Uncertainty principles compared for a quadratic-plus-cubic potential in three dimensions

(a) A particle in three dimensions has H = −∇² + V with V = r³ − r²/4 (ħ²/2m = 1). E₀ is its lowest energy. Find which inequalities for the kinetic energy T bound E₀, and how well.
(b) As in (a), with V = r³ − r²/2.
(c) As in (a), with V = r³ − 2r².

Bounds are rounded outwards (lower ones down, upper ones up). Gaps and percentages come from the rounded numbers as printed.

(a) The ground state has no node, so work among radial states. Here ∇²ψ = ψ″ + 2ψ′/r, with weight r².

The radial field r^q has divergence (q + 2)r^(q − 1), so Cauchy–Schwarz gives 4T⟨r^(2q)⟩ ≥ (q + 2)²⟨r^(q − 1)⟩². The power means ⟨r^k⟩^(1/k) grow with k.

Hardy, q = −1. T ≥ (1/4)⟨1/r²⟩, so H ≥ U = r³ − r²/4 + 1/(4r²), and
  r²(U − 11/16) = r⁵ − r⁴/4 − 11r²/16 + 1/4 = (r − 3/4)²(r³ + 5r²/4 + 21r/16 + 197/512) + (99/512)(r − 5/12)² ≥ 0
gives E₀ ≥ 11/16 > 0.687.

Coulomb, q = 0. With s = 1/⟨1/r⟩, T ≥ 1/s². But ⟨r²⟩ ≥ s² points the wrong way for −r²/4, so the minimum of s³ − s²/4 + 1/s², about 1.739, is not shown to be a bound.

Heisenberg, q = 1. With s = √⟨r²⟩, T ≥ 9/(4s²), while ⟨r³⟩ ≥ s³ and ⟨r²⟩ = s². So ⟨H⟩ ≥ F = s³ − s²/4 + 9/(4s²), and
  s²(F − 23/8) = s⁵ − s⁴/4 − 23s²/8 + 9/4 = (s − 9/8)²(s³ + 2s² + 207s/64 + 154823/96256) + (25281/96256)(s − 383/424)² ≥ 0
gives E₀ ≥ 23/8 = 2.875.

Upper bound. The mean energy of any trial state is at least E₀. The state ψ = e^(−a²r²/2) has ⟨rⁿ⁺²⟩/⟨rⁿ⟩ = (n + 3)/(2a²) and ⟨r⟩ = 2/(√π·a), and kinetic energy 3a²/2. So ⟨H⟩ = 3a²/2 + 4/(√π·a³) − 3/(8a²), which has a minimum near a = 1.15, and a = 7/6 gives E₀ ≤ 49/24 + 864/(343√π) − 27/98 < 3.188.

So 2.875 ≤ E₀ ≤ 3.188, a gap of 9.9% of the zero-point energy (3.17). Numerically (uncertified) E₀ ≈ 3.1698. On the same scale the lower bounds 0.687 and 2.875 miss it by 78% and 9.3%, and the upper by 0.57%.

(b) Hardy, q = −1. T ≥ (1/4)⟨1/r²⟩, so H ≥ U = r³ − r²/2 + 1/(4r²), and
  r²(U − 9/16) = r⁵ − r⁴/2 − 9r²/16 + 1/4 = r(r − 3/4)²(r² + r + 15/16) + (9/32)(r − 15/16)² + 23/8192 ≥ 0
gives E₀ ≥ 9/16 > 0.562.

Coulomb, q = 0. With s = 1/⟨1/r⟩, T ≥ 1/s². But ⟨r²⟩ ≥ s² points the wrong way for −r²/2, so the minimum of s³ − s²/2 + 1/s², about 1.500, is not shown to be a bound.

Heisenberg, q = 1. With s = √⟨r²⟩, T ≥ 9/(4s²), while ⟨r³⟩ ≥ s³ and ⟨r²⟩ = s². So ⟨H⟩ ≥ F = s³ − s²/2 + 9/(4s²), and
  s²(F − 38/15) = s⁵ − s⁴/2 − 38s²/15 + 9/4 = s(s − 7/6)²(s² + 11s/6 + 35/12) + (1919/1080)(s − 9/8)² + 121s/4320 + 3/2560 ≥ 0
gives E₀ ≥ 38/15 > 2.533.

Upper bound. The state ψ = e^(−a²r²/2) has ⟨rⁿ⁺²⟩/⟨rⁿ⟩ = (n + 3)/(2a²) and ⟨r⟩ = 2/(√π·a), and kinetic energy 3a²/2. So ⟨H⟩ = 3a²/2 + 4/(√π·a³) − 3/(4a²), which has a minimum near a = 1.11, and a = 9/8 gives E₀ ≤ 243/128 + 2048/(729√π) − 16/27 < 2.891.

So 2.533 ≤ E₀ ≤ 2.891, a gap of 12% of the zero-point energy (2.89). Numerically (uncertified) E₀ ≈ 2.8720. On the same scale the lower bounds 0.562 and 2.533 miss it by 80% and 12%, and the upper by 0.66%.

(c) Hardy, q = −1. T ≥ (1/4)⟨1/r²⟩, so H ≥ U = r³ − 2r² + 1/(4r²), and
  r²(U + 17/16) = r⁵ − 2r⁴ + 17r²/16 + 1/4 = r(r − 11/8)²(r² + 3r/4 + 11/64) + (15/128)(r − 7/5)² + 13r/4096 + 13/640 ≥ 0
gives E₀ ≥ −17/16 > −1.07.

Coulomb, q = 0. With s = 1/⟨1/r⟩, T ≥ 1/s². But ⟨r²⟩ ≥ s² points the wrong way for −2r², so the minimum of s³ − 2s² + 1/s², about −0.6826, is not shown to be a bound.

Heisenberg, q = 1. With s = √⟨r²⟩, T ≥ 9/(4s²), while ⟨r³⟩ ≥ s³ and ⟨r²⟩ = s². So ⟨H⟩ ≥ F = s³ − 2s² + 9/(4s²), and
  s²(F + 4/25) = s⁵ − 2s⁴ + 4s²/25 + 9/4 = s(s − 19/12)²(s² + 7s/6 + 19/16) + (10753/10800)(s − 3/2)² + 191s/19200 + 47/4800 ≥ 0
gives E₀ ≥ −4/25 = −0.16.

Upper bound. The state ψ = e^(−a²r²/2) has ⟨rⁿ⁺²⟩/⟨rⁿ⟩ = (n + 3)/(2a²) and ⟨r⟩ = 2/(√π·a), and kinetic energy 3a²/2. So ⟨H⟩ = 3a²/2 + 4/(√π·a³) − 3/a², which has a minimum near a = 0.874, and a = 5/6 gives E₀ ≤ 25/24 + 864/(125√π) − 108/25 < 0.63.

So −0.16 ≤ E₀ ≤ 0.63, a gap of 47% of the zero-point energy (1.68). Numerically (uncertified) E₀ ≈ 0.499. On the same scale the lower bounds −1.07 and −0.16 miss it by 93% and 39%, and the upper by 7.8%.